Three different atoms in a one-dimensional trap

Atoms A, B and C of masses 1, 6 and 4 move on a continuous line, each in a harmonic trap with ħ = ω = 1. Pairs repel by gδ(x − x′), with g(AB) = 2, g(AC) = 10 and g(BC) = 1. E is the second level of even parity of the internal motion, without the centre of mass's ½.

Bounds are rounded outwards (lower ones down, upper ones up). Gaps come from the printed numbers.

In mass-scaled coordinates this is a plane oscillator, where a pair of reduced mass μ makes a δ line of strength γ = g√μ: 2√(6/7) = 1.8516 for AB, 10√(4/5) = 8.9443 for AC and 1√(12/5) = 1.5492 for BC. Each ordering fills a wedge of angle φ, with cos²φ = (6/7) × (4/5)/1² = 24/35 (34.10°) for BAC, cos²φ = (6/7) × (12/5)/6² = 2/35 (76.17°) for ABC and cos²φ = (4/5) × (12/5)/4² = 3/25 (69.73°) for ACB. Free levels are 1, 3, 3, 3, 5, 5, 5, 5, …, and hard cores on all three pairs give 1 + 180°/69.73° in ACB, so 3 ≤ E ≤ 3.582.

In the free states with (2, 0), (1, 1) and (0, 2) quanta along and across AB, √π V = 1.8516 × [[1, 0, 0], [0, 0, 0], [0, 0, 1/2]] + 8.9443 × [[0.5196, 0.3470, 0.3233], [0.3470, 0.6465, −0.0188], [0.3233, −0.0188, 0.3339]] + 1.5492 × [[0.4478, 0.1360, 0.0808], [0.1360, 0.1616, −0.3001], [0.0808, −0.3001, 0.8906]] ≈ [[7.193, 3.314, 3.017], [3.314, 6.033, −0.633], [3.017, −0.633, 5.292]], with eigenvalues 1.500, 6.266 and 10.752, so first order estimates 3 + 1.500/√π = 3.846, beyond even the hard-core value.

Weinstein weakens each line by letting it act on only n Hermite modes. With G their free resolvent, each negative eigenvalue of 1/γ + G(ε) is a level lifted above ε. Take ε = 3.14 and the mode exp(−x²/2), which leaves 2.64 for the motion across. On one line G = Γ(−1.07)/2Γ(−0.57) = −1.9308. Between lines √π G = Σⱼ C(2j, j) 4⁻ʲ cos²ʲφ/(2j + 1 − ε):
AB and AC: −1/2.14 − (12/35)/0.14 + (216/1225)/1.86 + (864/8575)/3.86 + 0.0605/5.86 + …, so the whole series gives G = −1.5656
AB and BC: −1/2.14 − (1/35)/0.14 + (3/2450)/1.86 + (1/17150)/3.86 + 2.92×10⁻⁶/5.86 + …, so G = −0.3784
AC and BC: −1/2.14 − (3/50)/0.14 + (27/5000)/1.86 + 0.000540/3.86 + 5.67×10⁻⁵/5.86 + …, so G = −0.5037.
On AB, AC and BC, 1/γ + G = [[0.5401 − 1.9308, −1.5656, −0.3784], [−1.5656, 0.1118 − 1.9308, −0.5037], [−0.3784, −0.5037, 0.6455 − 1.9308]], with eigenvalues −3.37, −1.10 and −0.023. Of four free levels under 3.14, one can stay, so E ≥ 3.14. At 3.19, [[−0.850, −1.194, −0.342], [−1.194, −1.278, −0.434], [−0.342, −0.434, −0.745]] lifts two of four, too few.

Rayleigh–Ritz with polynomials in each wedge's polar coordinates gives upper bounds. Gaps are relative to the shift from 3, about 0.345.
n | trial functions | lower | upper | gap | time
1 | hard cores | 3.14 | 3.59 | 130% | 0.10 s
2 | 19 | 3.343 | 3.365 | 6.4% | 0.13 s
4 | 61 | 3.34518 | 3.34535 | 0.049% | 0.16 s
8 | 127 | 3.345297 | 3.345315 | 0.0052% | 0.27 s
16 | 271 | 3.3453109 | 3.3453141 | 0.00093% | 0.61 s
32 | 433 | 3.34531324 | 3.34531406 | 0.00024% | 2.0 s
So 3.34531324 ≤ E ≤ 3.34531406. Eight modes give 3.214 without AB (whose trial ⟨V⟩ is 0.057), 3.071 without AC (whose trial ⟨V⟩ is 0.031) and 3.295 without BC (whose trial ⟨V⟩ is 0.041).

The same methods enclose the other low levels of this symmetry.
level | free | bounds (lower at n = 8) | all cores hard
lowest | 1 | [2.6186, 2.6199] | 1 + 180°/76.17° ≈ 3.363 in ABC
third | 3 | [4.5072, 4.5111] | 3 + 180°/76.17° ≈ 5.363 in ABC
fourth | 3 | [4.612969, 4.613053] | 3 + 180°/69.73° ≈ 5.581 in ACB
fifth | 5 | [5.327050, 5.327105] | 1 + 360°/76.17° ≈ 5.726 in ABC
sixth | 5 | [5.546055, 5.546091] | 1 + 360°/69.73° ≈ 6.163 in ACB

Scaling all couplings:
g(AB), g(AC), g(BC) | lower at n = 16 | upper
0.2, 1, 0.1 | 3.0751556 | 3.0751557
1, 5, 0.5 | 3.2502332 | 3.2502345
4, 20, 2 | 3.4239208 | 3.4239274
20, 100, 10 | 3.531899 | 3.531911